Ground state of 9 particles with the Yukawa repulsion exp(−2r)/r on an oblate spheroid

9 identical classical particles lie on the spheroid ρ² + (z/0.25)² = 1 (ρ is the distance from the z axis). Each of the 36 pairs adds v = exp(−2r)/r, with r the straight-line distance. Enclose the lowest energy E₀ over all configurations.

Bounds are rounded outwards (lower ones down, upper ones up). Gaps come from the printed bounds.

The tangent in r² at r = 1.5 gives v ≥ 0.099574 − 0.029504r² (rounded outwards). All points lie in a ball of squared radius 1, so Σ_pairs r² ≤ 81, and E₀ ≥ 1.19. A regular 9-gon at ρ = 1 has the distances 0.684, 1.286, 1.732, 1.97. Unrounded, they give v = 0.3722, 0.05947, 0.01807, 0.009882, so E₀ ≤ 4.137.

The best of 600 numerical descents (point group C8v), with its particles grouped by place on the meridian, and with distances and energies from the unrounded positions:
particles | ρ | z | azimuths φ (°) | nearest r | Σv within
8 | 1 | 0.004 | 0 45 90 135 180 225 270 315 | 0.765 | 2.74131
1 | 0 | −0.25 | – | 1.032 | 0
Pairs between rows add 0.98501. The total, verified and rounded up, gives E₀ ≤ 3.72632.

Let K(x, x′) = Σ_m K_m(s, s′) cos m(φ − φ′), s being the place on the meridian. If each K_m is a positive semidefinite form in a few functions of s, then Σ_ij K, with i = j included, is a sum of squares. Subtracting it and sharing the one-body terms among the pairs gives E₀ ≥ 36 min [v − 2K(x, x′) + W(x) + W(x′)] with W = −K(x, x)/8. With functions adapted to the trial configuration above, a semidefinite program picks K at sampled positions, and the minimum is then bounded rigorously on small cells that cover all positions. Its dual, the relaxed optimum, is a pair distribution that no configuration need have. The table gives its (uncertified) particle count and mean z in zones cut midway between the rows above, omitting zones with under 0.01 and merging neighbours whose means nearly coincide. Gaps are relative to 9a|v′(a)| = 6.45, with a = 0.765 the median nearest distance.
functions for m = 0, 1, … | relaxed optimum | lower bound | gap | seconds
2 1 1 | 9 at ≈0 | 2.23 | 23% | 4.5
4 1 1 1 1 | 8.4 at 0.01, 0.6 at −0.25 | 3.497 | 3.6% | 5.1
6 3 3 1 1 1 1 | 8.46 at 0.01, 0.54 at −0.25 | 3.71972 | 0.10% | 7.2
8 5 5 3 3 2 1 1 1 | 8 at ≈0, 1 at −0.25 | 3.72567 | 0.010% | 5.2

A harmonic costs nothing on a thin ring where its own sum vanishes. On the trial's largest row, the unrounded angles give Σ_ij cos m(φ − φ′) = 0, 0, 0, 0, 0, 0, 0, 64 for m = 1 to 8. Most of the best kernel's gap of 0.00065 is lost in passing from sampled positions to whole cells.

The number n of particles with z > 0.25 cos(13π/16) ≈ −0.208 is 8 in the trial and 8 in the best kernel's relaxed optimum. Once n is fixed, pairs with two, one or no particles there can have separate minima. For n = 8 a new kernel gives 28 × 0.10066079 + 8 × 0.11341355 ≥ 3.72581. One more kernel is made for n = 0 to 7 together and one for n = 9 (18 s in all), and each n takes the best bound from any kernel, the earlier ones included:
n | E, at least
0 to 5 | 4.79524
6 | 4.45484
7 | 4.06988
8 | 3.72581
9 | 3.72567
Bounds above 3.72632 rule out all but n = 8 and 9 for a ground state. In all, 3.72567 ≤ E₀ ≤ 3.72632, a gap of 0.010% against the tangent's 39%.